Contact forces on a line: energy bounds for AABBC with masses 1 : 1 : 1

Particles on a continuous line, at zero total momentum, have H = Σpᵢ²/2mᵢ − Σgᵢⱼ δ(xᵢ − xⱼ), with ħ = 1, masses m_A = 1, m_B = 1 and m_C = 1, and couplings g_AA = 1, g_AB = 4, g_AC = 4, g_BB = 1 and g_BC = 2. Like particles are bosons. Bound the bottom E of the spectrum of AABBC, and test its stability.

Bounds given as decimals are rounded outwards (lower ones down, upper ones up), and decimal values of ε down. Percentages come from the printed numbers.

Pairs. If the kinetic energy is shared out as Σaᵢⱼpᵢⱼ², with pᵢⱼ conjugate to xᵢ − xⱼ, each attractive pair contributes at least −g²/4a. With μ the reduced mass, the naive a = 1/(8μ) drops the pairs' overall motion, and Hall and Post's a = (mᵢ + mⱼ)/(2μΣm) does not. Their optimized version also mixes spectators' momenta into each pᵢⱼ (particles are numbered alphabetically). Percentages are gaps to the best upper bound, relative to its size.
The attractive pairs AA, AB, AC, BB and BC get a = (1/4, 1/4, 1/4, 1/4, 1/4) and E ≥ −1 + 4 × (−16) + 2 × (−16) − 1 + 2 × (−4) = −106 (128%), or a = (2/5, 2/5, 2/5, 2/5, 2/5) and E ≥ −5/8 + 4 × (−10) + 2 × (−10) − 5/8 + 2 × (−5/2) = −265/4 (43%). With p₁₂ = (p₁ − p₂)/2, p₁₃ = (p₁ − p₃)/2 − (1/52)p₂ + (1/13)p₄ + (3/52)p₅, p₁₅ = (p₁ − p₅)/2 − (1/25)p₂ + (1/25)(p₃ + p₄), p₃₄ = (p₃ − p₄)/2 and p₃₅ = (p₃ − p₅)/2 − (1/56)(p₁ + p₂) − (1/28)p₄, the shares can be a = (0.13308, 0.52402, 0.51751, 0.14372, 0.27633), rounded down, and E ≥ −56.85 (22%).

Orderings. Cut space into the orderings of the particles, and split each contact's g into shares y and y′ for the two orderings that meet there. In one ordering, give the particles numbers u that step up by y from left to right. Completing the squares |∂ᵢΨ + 2mᵢuᵢΨ|², with Σmu shifted to 0, absorbs those shares and leaves the energy ε = −2[Σmu² − (Σmu)²/Σm], so E ≥ min ε. One choice is y = g/2. Another is Barta's, 2mᵢuᵢ = −∂ᵢ ln ψ for ψ = exp(−Σκᵢⱼ|xᵢ − xⱼ|) with κ = μg, and then ε is ψ's local energy. Mirror images are counted together.
Here κ = 1/2 (AA), 2 (AB), 2 (AC), 1/2 (BB) and 1 (BC).
ordering | ε for y = g/2 | 2mu from ψ | its ε
AABBC | −23 | −13/2, −11/2, 5/2, 7/2, 6 | −127/2
AABCB | −148/5 | −13/2, −11/2, 5/2, 4, 11/2 | −125/2
AACBB | −127/5 | −13/2, −11/2, 2, 9/2, 11/2 | −127/2
ABABC | −328/5 | −13/2, −3/2, −3/2, 7/2, 6 | −95/2
ABACB | −328/5 | −13/2, −3/2, −3/2, 4, 11/2 | −93/2
ABBAC | −247/5 | −13/2, −3/2, −1/2, 5/2, 6 | −87/2
ABBCA | −163/5 | −13/2, −3/2, −1/2, 2, 13/2 | −91/2
ABCAB | −292/5 | −13/2, −3/2, 0, 5/2, 11/2 | −81/2
ABCBA | −40 | −13/2, −3/2, 0, 3/2, 13/2 | −89/2
ACABB | −298/5 | −13/2, −2, −3/2, 9/2, 11/2 | −99/2
ACBAB | −292/5 | −13/2, −2, 1/2, 5/2, 11/2 | −83/2
BAABC | −187/5 | −11/2, −5/2, −3/2, 7/2, 6 | −87/2
BAACB | −187/5 | −11/2, −5/2, −3/2, 4, 11/2 | −85/2
BABAC | −80 | −11/2, −5/2, −1/2, 5/2, 6 | −79/2
BACAB | −80 | −11/2, −5/2, 0, 5/2, 11/2 | −73/2
BBAAC | −163/5 | −11/2, −9/2, 3/2, 5/2, 6 | −95/2
Halving is limited by BABAC, where u = (0, 2, 4, 6, 8) and E ≥ −2[120 − 20²/5] = −80 (72%). Barta's choice is limited by AABBC, and gives E ≥ −127/2 (37%).

Best shares. Maximizing min ε, with y + y′ ≥ g at each contact, is a convex problem, whose solution is rounded here. The last column compares its multipliers with the orderings' probabilities in the best one-term trial state, each rounded so that they add up to 1.
ordering | y | ε | probability
AABBC | 0.5, 3.264, 0.5, 1.207 | −46.68 | 0.056 / 0.049
AABCB | 0.5, 3.194, 0.841, 0.793 | −46.66 | 0.059 / 0.052
AACBB | 0.5, 3.069, 1.159, 0.5 | −46.67 | 0.058 / 0.050
ABABC | 2.084, 0.736, 2.145, 1.166 | −46.68 | 0.066 / 0.064
ABACB | 2.034, 0.806, 2.315, 0.834 | −46.66 | 0.069 / 0.068
ABBAC | 2.36, 0.5, 1.855, 1.646 | −46.67 | 0.068 / 0.069
ABBCA | 2.558, 0.5, 1.193, 2.354 | −46.66 | 0.063 / 0.066
ABCAB | 2.272, 0.862, 1.685, 1.488 | −46.65 | 0.072 / 0.076
ABCBA | 2.512, 0.807, 0.807, 2.512 | −46.67 | 0.033 / 0.034
ACABB | 1.921, 0.931, 2.466, 0.5 | −46.68 | 0.066 / 0.063
ACBAB | 2.152, 1.138, 1.534, 1.442 | −46.66 | 0.071 / 0.074
BAABC | 1.916, 0.5, 2.492, 1.122 | −46.65 | 0.069 / 0.072
BAACB | 1.966, 0.5, 2.608, 0.878 | −46.66 | 0.072 / 0.077
BABAC | 1.64, 1.249, 1.508, 1.848 | −46.68 | 0.073 / 0.077
BACAB | 1.728, 1.392, 1.392, 1.728 | −46.69 | 0.038 / 0.043
BBAAC | 0.5, 2.751, 0.5, 2.079 | −46.66 | 0.067 / 0.066
So E ≥ −46.69, and with six decimals in y, E ≥ −46.67 (0.41%, 0.1 s).

Upper bounds. The state exp(−Σ c × gap between neighbours) is continuous if each rate c depends only on the two groups that the gap separates, and an ordering then has weight Π1/c, as does its mirror image.
Barta's ψ has c = 13/2 (A|ABBC), 11/2 (B|AABC), 6 (C|AABB), 12 (AA|BBC), 8 (AB|ABC), 17/2 (AC|ABB), 10 (BB|AAC) and 19/2 (BC|AAB), and the weighted mean of its ε gives E ≤ −46.17. Rates (6.4, 5.7, 6.1, 11, 8.4, 8.7, 9.8, 9.4) give −46.38, and a sum of six such terms gives −46.48 (10 s).

Result. The same method bounds the fragments, whose energies are the break-up thresholds. For the whole cluster, −46.67 ≤ E ≤ −46.48. The thresholds obey E(AABC) ≥ −26.01, E(AABB) ≥ −23.73, E(ABBC) ≥ −21.43 and E(ABC) + E(AB) ≥ −15.50, and the rest are no lower than the last, so AABBC is stable by at least 20.